Ising model on the layered tetragonal lattice, with J₁, J₂, W₁, W₂ and h

The infinite layered tetragonal lattice consists of the integer points (x, y, z), with metric R² = 2x² + 2y² + 3z². Each site has a spin σ = ±1, and H = Σ J σᵢσⱼ + Σ W σᵢσⱼσₖ − Σ h σᵢ, counting each pair once, with couplings labelled by symmetry class. W₁ acts on every image of the right triangle (0,0,0), (1,0,0), (0,1,0) (4 per site). W₂ acts on every image of the right triangle (0,0,0), (1,0,0), (0,0,1) (8 per site).

class | R² | example | pairs per site
1 | 2 | (0,0,0) to (1,0,0) | 2
2 | 3 | (0,0,0) to (0,0,1) | 1

Bound the ground-state energy per site, E₀, for (J₁, J₂, W₁, W₂, h) = (3, 1, 1, 1, 13), (3, 1, −1, 1, 14) and (12, 9, 3, −2, 65).

With spatial averages M = ⟨σ⟩, C = ⟨σᵢσⱼ⟩ and T = ⟨σᵢσⱼσₖ⟩, the energy per site is E = 2J₁C₁ + J₂C₂ + 4W₁T₁ + 8W₂T₂ − hM. An inequality that holds in every state of a small cluster can be averaged over all the cluster's symmetry images. That makes it a linear constraint on these moments in any configuration, periodic or not. Below, a, b, c, … are the values on a cluster's sites, in order, and brackets give the classes of their pairs. Each step adds a constraint that the last optimum violates, and minimizes E again. The steps were picked from a wider search, with the final certificate known.

For (3, 1, 1, 1, 13), E = −13M + 6C₁ + C₂ + 4T₁ + 8T₂. Term by term, E ≥ −32 at the moments (M, C₁, C₂, T₁, T₂) = (1, −1, −1, −1, −1).
On the pair a (0,0,0), b (1,0,0) [in class 1], L₁ = ⟨(1−a)(1−b)⟩ = 1 − 2M + C₁ ≥ 0. It was −2 at the last optimum; now linear programming gives E ≥ −20 at (1, 1, −1, −1, −1).
On (0,0,0), (0,0,1) [in class 2], L₂ = ⟨(1−a)(1−b)⟩ = 1 − 2M + C₂ ≥ 0. It was −2; now E ≥ −19 at (0, −1, −1, −1, −1).
On the right triangle a (0,0,0), b (1,0,0), c (0,0,1) [ac in class 2; abc in T₂], ⟨(1−a)(1+b)(1−c) + (1+a)(1+b)(1+c)⟩ = 2 + 2M + 2C₂ + 2T₂, so L₃ = 1 + M + C₂ + T₂ ≥ 0. It was −1; now E ≥ −56/3 at (1/3, −1/3, −1/3, −1, −1).
On the rectangle a (0,0,0), b (1,0,0), c (0,0,1), d (1,0,1), add these lines, whose means follow the arrows:
  ab + cd → 2C₁
  abc + abd + acd + bcd → 4T₂
Over 2⁴ states the least sum is −2, so L₄ = 1 + C₁ + 2T₂ ≥ 0. It was −4/3; now E ≥ −18 at (1, 1, 1, −1, −1).
On (0,0,0), (1,0,0), (0,0,1) [ab in class 1; abc in T₂], ⟨(1−a)(1+b)(1−c) + (1+a)(1−b)(1−c)⟩ = 2 − 2M − 2C₁ + 2T₂, so L₅ = 1 − M − C₁ + T₂ ≥ 0. It was −2; now E ≥ −29/2 at (1/2, 0, 0, −1, −1/2).
On the square a (0,0,0), b (1,0,0), c (0,1,0), d (1,1,0), add:
  ab + ac + bd + cd → 4C₁
  2(abc + abd + acd + bcd) → 8T₁
Over 2⁴ states the least sum is −4, so L₆ = 1 + C₁ + 2T₁ ≥ 0. It was −1; now E ≥ −25/2 at (1/2, 0, 0, −1/2, −1/2).
The certificate is E + 25/2 = (33/8)L₁ + L₂ + (21/8)L₄ + (11/4)L₅ + 2L₆, in which no term is negative. From above, a search of periodic cells suggests σ = −1 only at (0,0,0), with periods (1,1,1), (1,−1,1), (−1,1,1) (4-site cell). Per cell 4 of 8 and 2 of 4 pairs are antiparallel, which matches the optimum, so E₀ = −25/2.
Relative to the ordering energy (a uniformly random configuration’s energy minus this one’s), 25/2, the gap went 156%, 60%, 52%, 49%, 44%, 16%, 0, and dropping one constraint reopens it to 44% (L₁), 8.0% (L₂), 28% (L₄), 44% (L₅) or 16% (L₆). For general couplings the multipliers are (4J₁ − 6J₂ − 4W₁ − 8W₂ + 3h)/8 on L₁, J₂ on L₂, (4J₁ + 2J₂ − 4W₁ + 24W₂ − h)/8 on L₄, (4W₁ + 8W₂ + h − 4J₁ − 2J₂)/4 on L₅ and 2W₁ on L₆. Varying h alone, the proof holds for 2 ≤ h ≤ 34. Below 2 the structure is beaten by σ = −1 only where x + y + z ≡ 0 mod 2 (2-site cell), with moments (0, −1, −1, 0, 0).

For (3, 1, −1, 1, 14), E = −14M + 6C₁ + C₂ − 4T₁ + 8T₂. With L₁ to L₆, E ≥ −15 at (1/2, 0, 0, 1, −1/2).
On (0,0,0), (1,0,0), (0,1,0), add:
  −(b + c) → −2M
  ab + ac → 2C₁
  −2abc → −2T₁
Over 2³ states the least sum is −2, so L₇ = 1 − M + C₁ − T₁ ≥ 0. It was −1/2; now E ≥ −13 at (1/2, 0, 0, 1/2, −1/2).
The certificate is E + 13 = (5/2)L₁ + L₂ + (5/2)L₄ + 3L₅ + 4L₇. Take σ = −1 only where 2x + 2y + z ≡ 0 mod 4 (4-site cell). Per cell 4 of 8 and 2 of 4 pairs are antiparallel, which matches the optimum, so E₀ = −13.
Relative to the ordering energy, 13, the gap went 15%, 0, and dropping one constraint reopens it to 26% (L₁), 7.7% (L₂), 26% (L₄), 46% (L₅) or 15% (L₇). The simpler choice of σ = −1 only where x + y + z ≡ 0 mod 2 (2-site cell) has moments (0, −1, −1, 0, 0), so the certificate's nonzero term is L₅ = 2, and it lies 3·2 = 6 above the lower bound.

For (12, 9, 3, −2, 65), E = −65M + 24C₁ + 9C₂ + 12T₁ − 16T₂. With L₁ to L₇, E ≥ −60 at (1, 1, 1, −1, 1).
On the sites of L₇, add:
  −(b + c) → −2M
  −(ab + ac) → −2C₁
  2abc → 2T₁
Over 2³ states the least sum is −2, so L₈ = 1 − M − C₁ + T₁ ≥ 0. It was −2; now E ≥ −109/2 at (1/2, 0, 0, −1/2, 1).
On the sites of L₃, ⟨(1−a)(1−b)(1−c) + (1+a)(1−b)(1+c)⟩ = 2 − 2M + 2C₂ − 2T₂, so L₉ = 1 − M + C₂ − T₂ ≥ 0. It was −1/2; now E ≥ −50 at (1/2, 0, 1/2, −1/2, 1).
On the sites of L₅, ⟨(1−a)(1−b)(1−c) + (1+a)(1+b)(1−c)⟩ = 2 − 2M + 2C₁ − 2T₂, so L₁₀ = 1 − M + C₁ − T₂ ≥ 0. It was −1/2; now E ≥ −93/2 at (1/2, 0, 0, −1/2, 1/2).
On the tetrahedron a (0,0,0), b (1,0,0), c (0,1,0), d (0,0,1), add:
  −(b + c) − 2(a + d) → −6M
  ab + ac → 2C₁
  2ad → 2C₂
  2abc → 2T₁
  −2(abd + acd) → −4T₂
Over 2⁴ states the least sum is −4, so L₁₁ = 2 − 3M + C₁ + C₂ + T₁ − 2T₂ ≥ 0. It was −1; now E ≥ −77/2 at (1/2, 0, 0, −1/2, 0).
The certificate is E + 77/2 = (145/8)L₁ + L₂ + (5/8)L₆ + (11/4)L₈ + 8L₁₁. Take σ = −1 only at (0,0,0), with periods (1,0,1), (1,0,−1), (0,2,0) (4-site cell). Per cell 4 of 8 and 2 of 4 pairs are antiparallel, which matches the optimum, so E₀ = −77/2.
Relative to the ordering energy, 77/2, the gap went 56%, 42%, 30%, 21%, 0, and dropping one constraint reopens it to 63% (L₁), 2.6% (L₂), 2.2% (L₆), 5.8% (L₈) or 21% (L₁₁). As C₁ = (1/4)L₁ + (1/4)L₆ − (1/2)L₈, any configuration within ε of E₀ has −(2/11)ε ≤ C₁ ≤ (2/5)ε.

The searches whose results were kept took 1 s.